Local-energy lower bounds in the M = 0⁻ sector of charges −1, −1, +2 with masses 6, 1, 1 in a plane

Particles 1, 2 and 3 have charges −1, −1, +2 and masses 6, 1, 1, and move in a continuous plane, with 1/r potentials. With ħ = 1,
H = p₁²/12 + p₂²/2 + p₃²/2 − 2/r₁ − 2/r₂ + 1/r₁₂,
where r₁ and r₂ are measured from particle 3 and p₃ = −p₁ − p₂.
The M = 0⁻ sector has angular momentum 0 and odd parity under reflection. It has no s orbitals, so its continuum starts at E∞ = −0.76190476…, the 2p energy of the pair (1, 3), whose reduced mass is 6/7. Bound the bottom E₁ of its spectrum from below without knowing any higher level, with gaps relative to the binding energy B = E∞ − E₁.

Bounds and the final range are rounded outwards (lower ends down, upper ends up). Gaps come from the printed numbers.

Barta's inequality. Every function of the sector is A times a function of r₁, r₂, r₁₂, with A = x₁y₂ − y₁x₂. Take φ = N exp(−S) with N = A, which needn't be normalizable. Writing ψ = φf gives ⟨H⟩ = ∫ |φ|² Σᵢ|∇ᵢf|²/(2mᵢ) + ⟨Hφ/φ⟩, so E₁ is at least the infimum of the local energy Hφ/φ = V + Σᵢ(ΔᵢS − |∇ᵢS|² + 2∇ᵢS·∇ᵢN/N)/(2mᵢ), as the kinetic energy annihilates N. The poles of the potential V cancel if S's slope in each distance is exactly that pair's reduced mass times its attraction, divided by ½ (in a plane) plus the order of N's zero where that pair meets, here (6/7) × 2/1.5, 0.5 × 2/1.5 and −(6/7) × 1/1.5. That gives S₀ = (8/7)r₁ + (2/3)r₂ − (4/7)r₁₂ and, with θᵢ the angle at particle i,
Hφ/φ = −88/63 + (16/147) cos θ₁ + (8/21) cos θ₂ − (16/21) cos θ₃.
This is least on a straight line, since a stationary triangle would need all three cosines' coefficients to share a strict sign. With particle 1, 2 or 3 in the middle it is −832/441, −1072/441 or −64/441, so E₁ ≥ −1072/441. Dropping the repulsion and p₃² gives −56/9, which is worse. From above, 140 Hylleraas terms give E₁ ≤ −0.93849, which sets the scale B ≈ 0.1766.

Cubic corrections. Take S = S₀ + P/(ℓ² + r₁² + r₂²) with ℓ = 4, where the cubic P leaves those slopes unchanged wherever two particles meet. Hφ/φ is concave in P, so the best P solves a convex problem. Its terms were dropped one at a time, always the one least missed on a sample of triangles. The table admits them in the reverse order, and gives the best bound so far:
term added | E₁ ≥ | gap/B
r₁₂² | −1072/441 | 8.5
r₁(r₂² − r₁₂²) | −1.889 | 5.4
r₂³ | −1.778 | 4.8
r₂(r₁² − r₁₂²) | −1.72 | 4.4
r₁³ | −1.703 | 4.3
r₁₂³ | −1.648 | 4.0
[r₁r₂(r₁ + r₂ − r₁₂) + r₁₂(r₁² + r₂²)/2] | −1.401 | 2.6
r₂² | −1.34 | 2.3
r₁² | −1.324 | 2.2
r₁₂(r₁² − r₂²) | −1.302 | 2.1
With all the terms, ℓ = 0.7 gives −1.512, ℓ = 2 gives −1.353, ℓ = 9 gives −1.558 and ℓ = 20 gives −1.98.

Certificates. Clearing denominators turns Hφ/φ − E into a polynomial of degree 11, and its Bernstein coefficients are checked to be nonnegative on boxes of size and shape that cover all triangles, however large. With P's coefficients rounded, which can cost a little,
P = 2.2r₁₂² − 0.43r₁(r₂² − r₁₂²) proves E₁ ≥ −1.902;
P = 3.7r₁₂² − 0.96r₁³ − 0.75r₂³ − 0.7r₁₂³ − 0.9r₁(r₂² − r₁₂²) − 0.91r₂(r₁² − r₁₂²) + 1.2[r₁r₂(r₁ + r₂ − r₁₂) + r₁₂(r₁² + r₂²)/2] proves E₁ ≥ −1.411;
P = 1.19r₁² + 0.771r₂² + 3.34r₁₂² − 0.978r₁³ − 0.719r₂³ − 0.638r₁₂³ − 0.821r₁(r₂² − r₁₂²) − 0.849r₂(r₁² − r₁₂²) + 1.05[r₁r₂(r₁ + r₂ − r₁₂) + r₁₂(r₁² + r₂²)/2] proves E₁ ≥ −1.325. On a few triangles, the local energy of S₀ compares as follows with that for the last P, whose three parts use the unrounded slopes:
r₁, r₂, r₁₂ | Hφ/φ for S₀ | S's three slopes | V | terms linear in S | quadratic term | Hφ/φ
1, 2, 2 | −1.23 | 1.17, 0.552, 0.205 | −2.50 | 2.90 | −1.40 | −1.00
1, 2, 3 | −0.15 | 1.24, 0.644, 0.307 | −2.667 | 3.149 | −0.827 | −0.345
1, 5, 4 | −1.89 | 1.15, −0.0115, 0.501 | −2.15 | 2.13 | −0.81 | −0.83
1, 5, 6 | −0.15 | 1.25, 0.0942, 0.390 | −2.23 | 2.22 | −1.00 | −1.01
2, 1, 1 | −2.43 | 0.913, 0.692, −0.0822 | −2.0000 | 2.7564 | −1.6445 | −0.8881
2, 10, 10 | −1.09 | 1.20, −0.142, 0.359 | −1.10 | 1.01 | −0.88 | −0.97
5, 2, 4 | −1.91 | 0.243, 0.692, 0.478 | −1.15 | 1.26 | −0.67 | −0.56
6, 8, 10 | −1.03 | 0.687, 0.0968, 0.393 | −0.483 | 0.109 | −0.432 | −0.806

What holds the cubic bound down at ℓ = 4. The dual optimum (uncertified) is a distribution over the triangles where Hφ/φ is least. Each row merges nearby triangles and shows the heaviest:
weight | r₁, r₂, r₁₂
51% | 2.23, 3.27, 4.37
21% | 1.10, 1.10, ≈ 0 (flat)
11% | 0.19, 2.46, 2.27 (flat)
11% | infinitely large, as 1.00 : 1.00 : ≈ 0 (flat)
3% | infinitely large, as 1.00 : ≈ 0 : 1.00 (flat)
2% | 2.45, ≈ 0, 2.45 (flat)
1% | all others

Higher degrees. Take S = S₀ + P/(ℓ² + r₁² + r₂²)ⁿ, with P of degree 2n + 1 and ℓ from a coarse scan:
n | coefficients | ℓ | E₁ ≥ | gap/B | seconds
1 | 10 | 4 | −1.302 | 2.1 | 0.6
2 | 40 | 3 | −0.9736 | 0.20 | 5
3 | 98 | 2 | −0.94332 | 0.027 | 30
So −0.94332 ≤ E₁ ≤ −0.93849. The binding energy lies between 0.17658 and 0.18142.